Weighted cluster bounds for the Hubbard model of poly(2,5-furylene ethynylene)

An infinite chain of C6H2O units is modelled by one π orbital on each of the sites A, B, C, D, F, G (carbon); E (two-coordinate oxygen). Each cell's bonds, with the far end's cell offset in brackets, are of five types:
  α: F–G, with t = 3
  β: A–B, C–D, with t = 2.6
  γ: B–C, with t = 2.2
  δ: D–F, G–A(1), with t = 2.2
  ζ: A–E, D–E, with t = 1.8
Coordination numbers are 3 for A and D, and 2 for B, C, E, F and G.

  H = −Σ_bonds t T_ij + Σ_sites [(U/2) q_i² + ε q_i],

with T_ij = Σ_σ (c†_iσ c_jσ + h.c.) and q_i = n_i − Z_i. Here U = 6; ε = 0, Z = 1 on A, B, C, D, F and G; ε = −2, Z = 2 on E. Energies are in eV. There are n = 8/7 electrons per site, or 8 per cell, and e is the ground-state energy per site. How well do clusters of 2 to 7 sites, and stars, bound e from below?

Bounds are rounded outwards (lower ones down, upper ones up), and levels are rounded down unless marked “about”. Unless stated otherwise, gaps and percentages come from the printed numbers.

Single bonds. Sharing each site's terms equally among its bonds writes H − μ Σ q_i, with μ = 3, as a sum of two-site operators h.
  α, 1 per cell (1 = F, 2 = G): h = −3 T_12 + 1.5(q_1² + q_2²) − 1.5(q_1 + q_2). With N = 0 to 4 electrons the lowest levels are 6, 0, 1.5 − 1.5√17 ≥ −4.6847, −3 and 0.
  β, 2 per cell (1 = A, 2 = B): h = −2.6 T_12 + q_1² + 1.5 q_2² − q_1 − 1.5 q_2. The levels are 5, 2.5 − 0.1√701 ≥ −0.1477, −4.1127, −2.6 and 0.
  γ, 1 per cell (1 = B, 2 = C): h = −2.2 T_12 + 1.5(q_1² + q_2²) − 1.5(q_1 + q_2). The levels are 6, 0.8, 1.5 − 0.1√2161 ≥ −3.1487, −2.2 and 0.
  δ, 2 per cell (1 = D, 2 = F): h = −2.2 T_12 + q_1² + 1.5 q_2² − q_1 − 1.5 q_2. The levels are 5, 2.5 − 0.1√509 ≥ 0.2438, −3.3398, −2.2 and 0.
  ζ, 2 per cell (1 = A, 2 = E): h = −1.8 T_12 + q_1² + 1.5 q_2² − q_1 − 2.5 q_2. The levels are 13, 8.5 − 0.1√949 ≥ 5.4194, 0.0626, 2 − 0.2√181 ≥ −0.6908 and 0.
A cell has ⟨Σ q_i⟩ = 0, so e ≥ [−4.6847 + 2 × (−4.1127) − 3.1487 + 2 × (−3.3398) + 2 × (−0.6908)]/7 ≥ −3.4458.

Stars. Give each site its own terms and half of each of its bonds. Its neighbours then enter through a single orbital 2, with hopping ½√(Σt²).
  A and D: Σt² = 2.6² + 2.2² + 1.8², so h = −√3.71 T_12 + 3 q_1², with lowest level 1.5 − 0.1√1709 ≥ −2.6341 at N = 2.
  B and C: Σt² = 2.6² + 2.2², so h = −√2.9 T_12 + 3 q_1², with lowest level 1.5 − 0.1√1385 ≥ −2.2216 at N = 2.
  E: Σt² = 2 × 1.8², so h = −√1.62 T_12 + 3 q_1² − 2 q_1, with lowest level −0.5996 at N = 2.
  F and G: Σt² = 3² + 2.2², so h = −√3.46 T_12 + 3 q_1², with lowest level 1.5 − 0.1√1609 ≥ −2.5113 at N = 2.
So e ≥ [2 × (−2.6341) + 2 × (−2.2216) − 0.5996 + 2 × (−2.5113)]/7 ≥ −2.1906.

Upper bounds come from trial states. Uncorrelated sites, filled at random so as to minimize just the on-site terms, have energy 0. A Hartree–Fock state (local spins up to 0.19, hardly any net spin) gives e ≤ −1.6302. Matrix-product states of bond dimension 16, 40 and 100 give e ≤ −1.8337, −1.8396 and −1.8398. A gap is the distance from a lower bound to −1.8398, relative to the energy 1.8398 gained over the uncorrelated sites.

Anderson's clusters. Averaging a ground state over the lattice's symmetries keeps its energy and gives equivalent terms equal means. The equivalent sites are A ~ D, B ~ C and F ~ G. So if a cluster operator h has the same total coefficient, for each type of term, as one cell of H − μ Σ q_i, then 7e = ⟨h⟩, which is at least the lowest level λ of h over all sectors of particle number and Sᶻ. Each bound has its own best μ, and a cluster's means refer to a mixture of the lowest states of h with the right density. Several clusters (I, II, …) may share h, and then their λ add. In equal sharing, each of them counts once for every symmetric copy that it has per cell. The table gives the lower bound on e when each total is shared equally, and when the shares are optimized. Sites are named by position, so B1 is site B of cell 1.
row | sites | shape | bonds | largest sector | equal weights | optimized | gap | seconds
(a) | D0 F0 G0; A0 B0 C0; A0 B0 E0 | path; path; path | 1α 1δ; 1β 1γ; 1β 1ζ | 9 | −2.5226 | −2.3533 | 28% | 0.3
(b) | D0 F0 G0; A0 B0 C0; A0 D0 E0 | path; path; path | 1α 1δ; 1β 1γ; 2ζ | 9 | −2.5503 | −2.3549 | 28% | 0.2
(c) | C0 D0 E0 F0; C0 D0 F0 G0; A0 B0 C0 D0 | star; path; path | 1β 1δ 1ζ; 1α 1β 1δ; 2β 1γ | 36 | −2.3354 | −2.1427 | 16% | 0.5
(d) | C0 D0 E0 F0; A0 B0 C0 D0; D0 F0 G0 A1 | star; path; path | 1β 1δ 1ζ; 2β 1γ; 1α 2δ | 36 | −2.2757 | −2.1317 | 16% | 0.3
(e) | C0 D0 E0 F0 G0; A0 B0 C0 D0 E0 | tree; 5-ring | 1α 1β 1δ 1ζ; 2β 1γ 2ζ | 100 | −2.1576 | −2.0814 | 13% | 0.5
(f) | B0 C0 D0 E0 F0 G0; A0 B0 C0 D0 E0 F0 | tree; 5-ring, one dangling site | 1α 1β 1γ 1δ 1ζ; 2β 1γ 1δ 2ζ | 400 | −2.1241 | −1.9415 | 5.5% | 2
(g) | A0 B0 C0 D0 E0 F0 G0 | 5-ring, two dangling sites | 1α 2β 1γ 1δ 2ζ | 1225 | −2.0366 | −1.9294 | 4.9% | 2
Optimized, (f) with 6 sites beats every equal-weight row.

Number the sites as listed, from 1. Row (a) has bonds α 23, δ 12 in I, β 12, γ 23 in II and β 12, ζ 13 in III. Its optimized weights, at μ = 0.12, round to
  h on I = −3 T_23 − 4.4 T_12 + 1.81 q_1² + 6.3 q_2² − 0.3 q_3² − 0.03 q_1 − 0.25 q_2 + 0.01 q_3.
  h on II = −3.72 T_12 − 2.2 T_23 + 1.54 q_1² + 5.48 q_2² − 0.15 q_3² − 0.21 q_1 − 1.43 q_2 + 0.07 q_3.
  h on III = −1.48 T_12 − 3.6 T_13 + 2.65 q_1² + 0.67 q_2² + 3 q_3² − 2.12 q_3 + 1.12 q_2.
With 0, 1, 2, … electrons the lowest levels are about 8.08, −1.77, −7.393, −7.396, −7.399, −1.94, 7.54 on I; 8.44, −0.82, −5.865, −5.867, −5.867, −1.81, 5.30 on II; 18.44, 5.98, −2.44, −3.213, −3.210, −0.28, 4.44 on III. The proved minima give e ≥ [−7.3987 − 5.8671 − 3.2132]/7 ≥ −2.3542. A separate certificate, not shown, has less rounded coefficients, and its own minima over all particle numbers give −2.3533.

Row (d) has bonds β 12, δ 24, ζ 23 in I, β 12 34, γ 23 in II and α 23, δ 12 34 in III. Its optimized weights, at μ = 1.02, round to
  h on I = −2.79 T_12 − 2.07 T_24 − 3.6 T_23 + 4.97 q_2² + 0.89 q_1² + 3 q_3² − 0.23 q_4² − 3.02 q_3 − 0.32 q_2 − 0.02 q_1 − 0.02 q_4.
  h on II = −2.41(T_12 + T_34)/2 − 2.2 T_23 + 0.58(q_1² + q_4²)/2 + 5.11(q_2² + q_3²)/2 − 1.01(q_1 + q_4)/2 − 2.02(q_2 + q_3)/2.
  h on III = −3 T_23 − 2.33(T_12 + T_34)/2 + 0.45(q_1² + q_4²)/2 + 6.23(q_2² + q_3²)/2 − 0.71(q_1 + q_4)/2 − 2.02(q_2 + q_3)/2.
The levels are about 24.03, 10.29, −0.04, −3.45, −5.906, −5.899, −5.897, −2.11, 5.27 on I; 8.72, 2.68, −1.73, −3.04, −4.175, −4.177, −3.99, −1.42, 2.66 on II; 9.41, 2.08, −3.07, −4.04, −4.847, −4.847, −4.68, −1.40, 3.95 on III. The proved minima give e ≥ [−5.9056 − 4.1770 − 4.8473]/7 ≥ −2.1329. A separate certificate with less rounded coefficients gives −2.1317.

Row (e) has bonds α 45, β 12, δ 24, ζ 23 in I and β 12 34, γ 23, ζ 15 45 in II. Its optimized weights, at μ = −1.03, round to
  h on I = −3 T_45 − 2.47 T_12 − 4.4 T_24 − 1.91 T_23 + 4.86 q_2² + 0.94 q_1² + 1.36 q_3² + 5.07 q_4² + 0.93 q_5² + 0.27 q_3 + 0.72 q_2 + 1.13 q_1 + 1.03 q_4 + 1.03 q_5.
  h on II = −2.73(T_12 + T_34)/2 − 2.2 T_23 − 1.69(T_15 + T_45)/2 + 1.14(q_1² + q_4²)/2 + 5.06(q_2² + q_3²)/2 + 1.64 q_5² − 1.24 q_5 + 1.34(q_1 + q_4)/2 + 0.93(q_2 + q_3)/2.
The levels are about 12.79, 3.20, −3.79, −7.29, −9.11, −9.626, −9.630, −7.00, −3.84, 4.49, 15.71 on I; 12.97, 6.56, 1.75, −1.72, −4.50, −4.89, −4.940, −3.29, −1.32, 2.85, 8.47 on II. The proved minima give e ≥ [−9.6302 − 4.9397]/7 ≥ −2.0815. Keeping more decimals of the minima gives −2.0814.

Row (g) has bonds α 67, β 12 34, γ 23, δ 46, ζ 15 45. In its certificate, at μ = 0.35, h is the sum over rows of the coefficient times the average of the operators.
operators | equal share | mean at equal shares (uncertified) | optimized coefficient, rounded
T_ij on β bonds, total −5.2:
  T_12 | 1/2 | 1.53 | −0.09
  T_34 | 1/2 | 1.21 | −5.11
T_ij on ζ bonds, total −3.6:
  T_15 | 1/2 | 0.53 | −0.79
  T_45 | 1/2 | 0.47 | −2.81
q_i² on A and D, total 6:
  q_1² | 1/2 | 0.29 | −0.22
  q_4² | 1/2 | 0.38 | 6.22
q_i² on B and C, total 6:
  q_2² | 1/2 | 0.32 | 0.85
  q_3² | 1/2 | 0.30 | 5.15
q_i² on F and G, total 6:
  q_6² | 1/2 | 0.37 | 4.92
  q_7² | 1/2 | 0.26 | 1.08
q_i on A and D, total −0.7:
  q_1 | 1/2 | 0.01 | −0.1
  q_4 | 1/2 | 0.01 | −0.6
q_i on B and C, total −0.7:
  q_2 | 1/2 | 0.04 | −0.13
  q_3 | 1/2 | 0.03 | −0.57
q_i on F and G, total −0.7:
  q_6 | 1/2 | 0.01 | −0.43
  q_7 | 1/2 | 0.02 | −0.27
The terms that leave no choice add −3 T_67 − 2.2 T_23 − 4.4 T_46 + 3 q_5² − 2.35 q_5.
The levels are about 36.80, 22.20, 9.55, 0.94, −4.90, −9.62, −12.84, −13.509, −13.505, −13.506, −12.96, −10.23, −5.88, 3.55, 15.90. The proved minimum gives e ≥ −13.5089/7 ≥ −1.9299. A separate certificate with less rounded coefficients gives −1.9294. Equal weights let ⟨T_12⟩ exceed ⟨T_34⟩ by 0.32, and the optimum brings both to about 1.38.

Reweighting (g) gains 0.1072, or 54% of its gap at equal weights. By the unrounded bounds of separate runs, reweighting only q_i² gives 29% of that gain, only T_ij gives 22% and only q_i gives under 1%. Reweighting all but q_i² gives 22%, all but T_ij gives 29% and all but q_i gives 98%.

The gap 0.0896 of (g) splits among the terms of H by the difference of their uncertified means:
term | coefficient per site | mean in the bound | in the best trial state | part of the gap
T_ij on α bonds | −3/7 | 1.55283 | 1.59665 | −0.0188
T_ij on β bonds | −26/35 | 1.37518 | 1.47136 | −0.0714
T_ij on γ bonds | −11/35 | 1.02555 | 0.87176 | 0.0483
T_ij on δ bonds | −22/35 | 0.94078 | 0.68850 | 0.1586
T_ij on ζ bonds | −18/35 | 0.53841 | 0.53170 | 0.0035
q_i² on A and D | 6/7 | 0.34367 | 0.32801 | −0.0134
q_i² on B and C | 6/7 | 0.32697 | 0.32138 | −0.0048
q_i² on E | 3/7 | 0.12027 | 0.12059 | 0.0001
q_i² on F and G | 6/7 | 0.33676 | 0.32193 | −0.0127
q_i on E | −2/7 | −0.11648 | −0.11685 | 0.0001
These approximate parts add up to 0.0895.

Result: −1.9294 ≤ e ≤ −1.8398 eV, a gap of 4.9%. The lower bound comes from the separate certificate for row (g). The best mean-field energy found, −1.6302, is too high by 0.2096 to 0.2992.